Eight neutrons in the 0k17/2 shell with a Gaussian force: bounds on the ground state

Eight neutrons occupy one j = 17/2 orbit, a finite basis of 18 states. In MeV,
H = −2 n₀ − 1.49 n₂ − 0.94 n₄ − 0.64 n₆ − 0.5 n₈ − 0.43 n₁₀ − 0.4 n₁₂ − 0.42 n₁₄ − 0.48 n₁₆,
where n_J counts the pairs of angular momentum J = 0, 2, …, 16. The pair energies come, scaled and rounded, from an attraction ∝ exp(−r²/μ²) that is the same in all partial waves, with μ = 1 in units of the oscillator length. Bound E, the lowest of the 1,514 levels with any total spin I.

After allowing for any numerical error, bounds are rounded outwards (lower ones down, upper ones up), and the certificate's collected terms down. Gaps and percentages come from the printed numbers.

⟨H⟩ depends only on the mean n_J ≥ 0, so minimizing it under any conditions that every state obeys bounds E from below. There are 8·7/2 = 28 pairs, so E ≥ 28·(−2) = −56. That minimum has n₀ = 28.

The square of the rank-k multipole operator (k = 1, …, 17) can't be negative. Recoupled into pairs, it is G_k = 8 + 2 Σ R_k(J) n_J ≥ 0, with R_k(J) = −18{17/2 17/2 J; 17/2 17/2 k} (a 6j symbol). With v particles unpaired (the seniority), the quasi-spin Casimir gives n₀ = (8 − v)(12 − v)/36. The levels divide into 1 with v = 0, 8 with v = 2, 117 with v = 4, 550 with v = 6 and 838 with v = 8, so n₀ ≤ 8/3.

Of these 18 inequalities the minimum violates ten. Each step imposes the violated one that raises the bound most. Only the closest runners-up are named, and bounds come from the unrounded minima.
1. G₁₇ ≈ 8 − 2 n₀ − 1.4316 n₂ − 0.6507 n₄ − 0.1839 n₆ − 0.0311 n₈ − 0.003 n₁₀ − 0.0001 n₁₂ − 3×10⁻⁶ n₁₄ − 2×10⁻⁸ n₁₆ is −48 there. Imposing G₁₇ ≥ 0 gives E ≥ −20.06, at n₀ ≈ 1.57 and n₆ ≈ 26.43. In its place, G₃ (which was −48) would give −30.59, G₁ (which was −48) would give −34.34 and G₅ (which was −48) would give −34.99.
2. G₄ = 8 + (14212 n₀ + 9229 n₂ + 763 n₄ − 5474 n₆ − 5126 n₈ + 935 n₁₀ + 5489 n₁₂ + 440 n₁₄ − 6256 n₁₆)/7106 is −9.22 there. Imposing G₄ ≥ 0 gives E ≥ −19.54, at n₀ ≈ 2.08, n₆ ≈ 20.86 and n₁₂ ≈ 5.06. In its place, G₁₅ (which was −12) would give −19.69, G₉ (which was −12) would give −19.78 and G₁ (which was −34) would give −19.79.
3. G₁₅ ≈ 8 − 2 n₀ + 0.2848 n₂ + 0.6496 n₄ − 0.6249 n₆ − 0.6388 n₈ − 0.1798 n₁₀ − 0.0196 n₁₂ − 0.0008 n₁₄ − 7×10⁻⁶ n₁₆ is −9.3 there. Imposing G₁₅ ≥ 0 gives E ≥ −19.31, at n₀ ≈ 0.520, n₄ ≈ 5.86, n₆ ≈ 17.09 and n₁₂ ≈ 4.53. In its place, G₁ (which was −27) would give −19.41.
4. G₆ ≈ 8 + 2 n₀ + 0.6347 n₂ − 0.7703 n₄ − 0.4437 n₆ + 0.6201 n₈ + 0.2212 n₁₀ − 0.6705 n₁₂ + 0.518 n₁₄ − 0.7248 n₁₆ is −6.09 there. Imposing G₆ ≥ 0 gives E ≥ −19.26, at n₀ ≈ 3.92, n₄ ≈ 0.250, n₁₀ ≈ 1.61, n₁₂ ≈ 2.12 and n₁₆ ≈ 20.11. In its place, G₁ (which was −29) would give −19.29.
5. G₅ ≈ 8 − 2 n₀ − 0.983 n₂ + 0.4206 n₄ + 0.8345 n₆ + 0.0042 n₈ − 0.7209 n₁₀ − 0.0181 n₁₂ + 0.707 n₁₄ − 0.9303 n₁₆ is −19.6 there. Imposing G₅ ≥ 0 gives E ≥ −19.26, at n₀ ≈ 2.18, n₄ ≈ 3.32, n₆ ≈ 7.95, n₁₀ ≈ 4.45, n₁₂ ≈ 1.04 and n₁₆ ≈ 9.07. In its place, n₀ ≤ 8/3 would give −19.26.
6. G₉ = 8 − (222870 n₀ − 47265 n₂ − 38985 n₄ + 72885 n₆ − 66921 n₈ + 48371 n₁₀ − 43813 n₁₂ + 78416 n₁₄ + 11084 n₁₆)/111435 is −2.8 there. Imposing G₉ ≥ 0 gives E ≥ −19.25, at n₀ ≈ 2.24, n₄ ≈ 3.38, n₆ ≈ 6.82, n₈ ≈ 1.54, n₁₀ ≈ 2.37, n₁₂ ≈ 2.09 and n₁₆ ≈ 9.56. In its place, G₁ (which was −4.4) would give −19.25.
7. G₁ = 8 − (646 n₀ + 622 n₂ + 566 n₄ + 478 n₆ + 358 n₈ + 206 n₁₀ + 22 n₁₂ − 194 n₁₄ − 442 n₁₆)/323 is −2.8 there. Imposing G₁ ≥ 0 gives E ≥ −19.25, at n₀ ≈ 2.37, n₄ ≈ 3.12, n₆ ≈ 6.46, n₈ ≈ 1.55, n₁₀ ≈ 1.21, n₁₂ ≈ 2.40, n₁₄ ≈ 0.656 and n₁₆ ≈ 10.24.
8. G₇ ≈ 8 − 2 n₀ − 0.2706 n₂ + 0.8762 n₄ − 0.1587 n₆ − 0.5775 n₈ + 0.556 n₁₀ − 0.1241 n₁₂ − 0.1484 n₁₄ − 0.4522 n₁₆ is −0.28 there. Imposing G₇ ≥ 0 gives E ≥ −19.24, at n₀ ≈ 2.33620, n₄ ≈ 3.23506, n₆ ≈ 6.36998, n₈ ≈ 1.50428, n₁₀ ≈ 1.32174, n₁₂ ≈ 2.28405, n₁₄ ≈ 0.714426 and n₁₆ ≈ 10.23426.
9. G₃ = 8 − (9044 n₀ + 7091 n₂ + 3241 n₄ − 994 n₆ − 3766 n₈ − 3595 n₁₀ − 329 n₁₂ + 3640 n₁₄ + 1904 n₁₆)/4522 is −0.00530 there. Imposing G₃ ≥ 0 gives E ≥ −19.24, at n₀ ≈ 2.34, n₄ ≈ 3.23, n₆ ≈ 6.37, n₈ ≈ 1.50, n₁₀ ≈ 1.32, n₁₂ ≈ 2.29, n₁₄ ≈ 0.714 and n₁₆ ≈ 10.23.
Now all 18 hold, and G₁₇ and G₁₅ are no longer tight. For a certificate, subtract the conditions with rounded multipliers, collect terms, and give all 28 pairs the lowest coefficient:
H ≥ H − 0.04632 G₄ − 0.01143 G₆ − 0.1846 G₅ − 0.02135 G₉ − 0.2476 G₁ − 0.07615 G₇ − 0.3132 G₃
≥ −7.2052 − 0.4297 n₀ − 0.3965 n₂ − 0.4297 n₄ − 0.4297 n₆ − 0.4297 n₈ − 0.4298 n₁₀ − 0.4297 n₁₂ − 0.4296 n₁₄ − 0.4296 n₁₆
≥ −7.2052 − 28·0.4298 ≥ −19.24.
Leaving out one group at a time, the linear program falls to −39.32 without the odd-rank G_k and to −19.49 without the even-rank G_k, and can spare seniority.

Trial states in this sector bound E from above. The one of seniority 0, with n_J ≈ 2.67, 0.83, 1.50, 2.17, 2.83, 3.50, 4.17, 4.83, 5.50, gives E ≤ −18.62. The best vector in 1,514 determinants (50 ms), with n_J ≈ 2.62, 0.66, 1.88, 2.43, 2.92, 3.27, 3.68, 4.51, 6.03, gives E ≤ −18.670. The best vector's excess of 0.570 MeV over −19.24 comes from the certificate's terms (multiplier times value in the unrounded state), led by 0.04632·8.57 for G₄ (70%), 0.01143·9.16 for G₆ (18%), 0.0333·0.664 for n₂ (4%) and 0.1846·0.0963 for G₅ (3%).

For O of the form a†a†a† (T1) or a†a†a (T2), the three-body terms of O†O + OO† ≥ 0 cancel, which leaves 46 matrix conditions on the n_J, of size ≤ 9. Step 9 violates 33, above all T2 at rank 11/2. That one implies 15 n₀ + 21 n₂ + 16 n₄ + 11 n₆ + 21 n₈ + 16 n₁₀ + 5 n₁₂ + 86 n₁₄ − 67 n₁₆ ≥ 0, where step 9 has −403, and this cut alone gives −19.11. With all 46, a minimum (uncertified) has n_J ≈ 2.60, 0.63, 2.00, 2.43, 3.01, 3.22, 3.48, 4.47, 6.17.
conditions | E ≥ | gap | time
sum rules | −56.00 | 1008% | <1 ms
linear program | −19.24 | 15% | 2 ms
+ T1 | −18.94 | 7.3% | 40 ms
+ T2 | −18.682 | 0.32% | 0.1 s
Gaps to the upper bound are shares of the 3.704 MeV of binding below −14.966, the mean energy of all states. So −18.682 ≤ E ≤ −18.670 MeV, with the lower bound from the T2 row, whose own certificate isn't printed.

Adding ⟨H⟩ ≤ −18.67 and extremizing each n_J encloses its mean in the true lowest state.
J | linear program | + T1, T2
0 | 0.00 to 2.67 | 2.52 to 2.65
2 | 0.00 to 5.09 | 0.55 to 0.72
4 | 0.00 to 7.20 | 1.74 to 2.27
6 | 0.00 to 8.91 | 2.20 to 2.74
8 | 0.00 to 8.57 | 2.71 to 3.27
10 | 0.00 to 4.75 | 3.06 to 3.37
12 | 0.00 to 8.38 | 3.08 to 3.93
14 | 0.27 to 7.43 | 4.20 to 4.72
16 | 5.09 to 10.46 | 5.85 to 6.47
An average state has n₀ = 28/153, so the lowest one has at least 13.7 times as many J = 0 pairs.